Bounds on the charge gap of a 10-site piece of the triangular lattice in the Hubbard model

The sites, with one orbital each, lie on a triangular grid:

 1   2   3   4
   5   6   7
     8   9
      10

The 18 nearest-neighbour bonds are 1–2–3–4, 5–6–7, 8–9–10, 1–5, 2–5, 2–6, 3–6, 3–7, 4–7, 5–8, 6–8, 6–9, 7–9 and 8–10. The Hamiltonian is H = −t Σ hᵢⱼ + U Σ nᵢ↑nᵢ↓, where hᵢⱼ = Σσ (c†ᵢσ cⱼσ + h.c.) hops along a bond. Here t = 1 and U = 6, so energies are in units of t.

E(N) is the lowest energy of this finite lattice model with N electrons and any spin. We bound Δ = E(11) + E(9) − 2E(10).

Bounds are rounded outwards (lower ones down, upper ones up). Differences and percentages come from the printed numbers.

The one-electron levels are −4, −1.8794 (twice), 0, 0.3473 (twice), 1.5321 (twice) and 2 (twice), so 10 free electrons leave an open shell, with two in the two orbitals at 0.3473.

energy | N = 9 | N = 10 | N = 11 | second difference
free electrons | −15.1703 | −14.8230 | −14.4757 | 0.0000
least interaction energy | 0 | 0 | 6 | 6
best determinant found (upper bounds) | −6.467 | −4.005 | 0.024 | 1.567
Lanczos vector (upper bounds) | −7.906 | −5.322 | −1.219 | 1.519

The Lanczos vectors have spins 1/2, 0 and 1/2. To prove Δ > 0, lower bounds on E(9) and E(11) must add up to more than 2×(−5.322) = −10.644. For each N we minimize ⟨H⟩ over moments for which ⟨A†B⟩ is a positive semidefinite matrix and ⟨A†(Σnᵢ − N)⟩ = 0, averaging over the six permutations of the sites that preserve H, and verify the dual solution in interval arithmetic. For N = 9 and 11 every multiplet has a member with total Sᶻ = ½, so that is fixed too. Rung 0 draws A and B from 1, cᵢσ, nᵢ, nᵢ↑nᵢ↓, cᵢ↑cᵢ↓ and the spins Sᵢ, and each later rung adds a family, all together with adjoints, spin-rotated images and i ↔ j.

rung | added | most moments | seconds | E(9) ≥ | E(10) ≥ | E(11) ≥ | Δ ≥ | Δ ≤
0 | – | 127 | 0.2 | −15.105 | −14.597 | −8.476 | −12.937 | 20.069
1 | nᵢ↓cᵢ↑ on the 10 sites | 179 | 0.2 | −9.832 | −7.761 | −3.455 | −2.643 | 6.397
2 | Sᶻᵢcⱼ↑ + S⁻ᵢcⱼ↓ on the 18 bonds | 584 | 1.5 | −8.866 | −6.321 | −2.186 | −0.408 | 3.517
3 | Sᶻᵢcₖ↑ + S⁻ᵢcₖ↓ on the 18 pairs i, k two bonds apart | 1347 | 11 | −8.590 | −5.982 | −1.971 | 0.083 | 2.839
4 | c†c and cc on all 45 pairs (the D, Q and G conditions) | 2374 | 64 | −8.528 | −5.965 | −1.912 | 0.204 | 2.805
5 | Sᵢ×Sⱼ on the 18 bonds | 2751 | 80 | −8.524 | −5.961 | −1.908 | 0.212 | 2.797
6 | S⁺ᵢcⱼ↓ on the 18 bonds | 3428 | 134 | −8.517 | −5.959 | −1.899 | 0.228 | 2.793
7 | nᵢcⱼ↑ on the 18 bonds | 4447 | 218 | −8.500 | −5.938 | −1.872 | 0.272 | 2.751

Rung 3 is the first to prove Δ > 0. By the last, 10 electrons are favoured over both 9 and 11 for every chemical potential between −5.322 + 8.500 = 3.178 and −1.872 + 5.322 = 3.450. The last brackets on the three energies are 0.594, 0.616 and 0.653 wide, which makes that on Δ 2.479 wide, or 163% of the trial states' |Δ|.

Rung 5 gives these bounds when it is told less about the sector.

rung 5 with | E(9) ≥ | E(10) ≥ | E(11) ≥ | Δ ≥ | Δ ≤
no condition on Sᶻ | −8.558 | −5.961 | −1.941 | 0.145 | 2.797
only ⟨Σnᵢ⟩ = N | −8.560 | −5.961 | −1.942 | 0.142 | 2.797

These are some of the last rung's uncertified moments, with the symmetry-averaged trial states' in brackets.

moment | N = 9 | N = 10 | N = 11
⟨n₁⟩ | 0.950 (0.969) | 1.001 (0.995) | 1.079 (1.077)
⟨n₂⟩ | 0.887 (0.883) | 1.003 (1.005) | 1.106 (1.101)
⟨n₆⟩ | 0.827 (0.794) | 0.978 (0.986) | 1.129 (1.161)
Σ⟨nᵢ↑nᵢ↓⟩ | 0.552 (0.596) | 0.775 (0.769) | 1.469 (1.534)

Around other electron numbers, rung 4 gives:

N | E(N) ≥ | E(N) ≤ | Δ ≥ | trial Δ | Δ ≤
6 | −12.285 | −12.194 | – | – | –
7 | −11.500 | −11.325 | 0.081 | 0.725 | 1.075
8 | −10.284 | −9.731 | −0.566 | 0.231 | 1.337
9 | −8.528 | −7.906 | −0.437 | 0.759 | 2.003
10 | −5.965 | −5.322 | 0.204 | 1.519 | 2.805
11 | −1.912 | −1.219 | −0.569 | 0.629 | 2.015
12 | 2.958 | 3.513 | −0.251 | 0.986 | 2.096
13 | 8.687 | 9.231 | −0.523 | 0.448 | 1.536
14 | 14.981 | 15.397 | – | – | –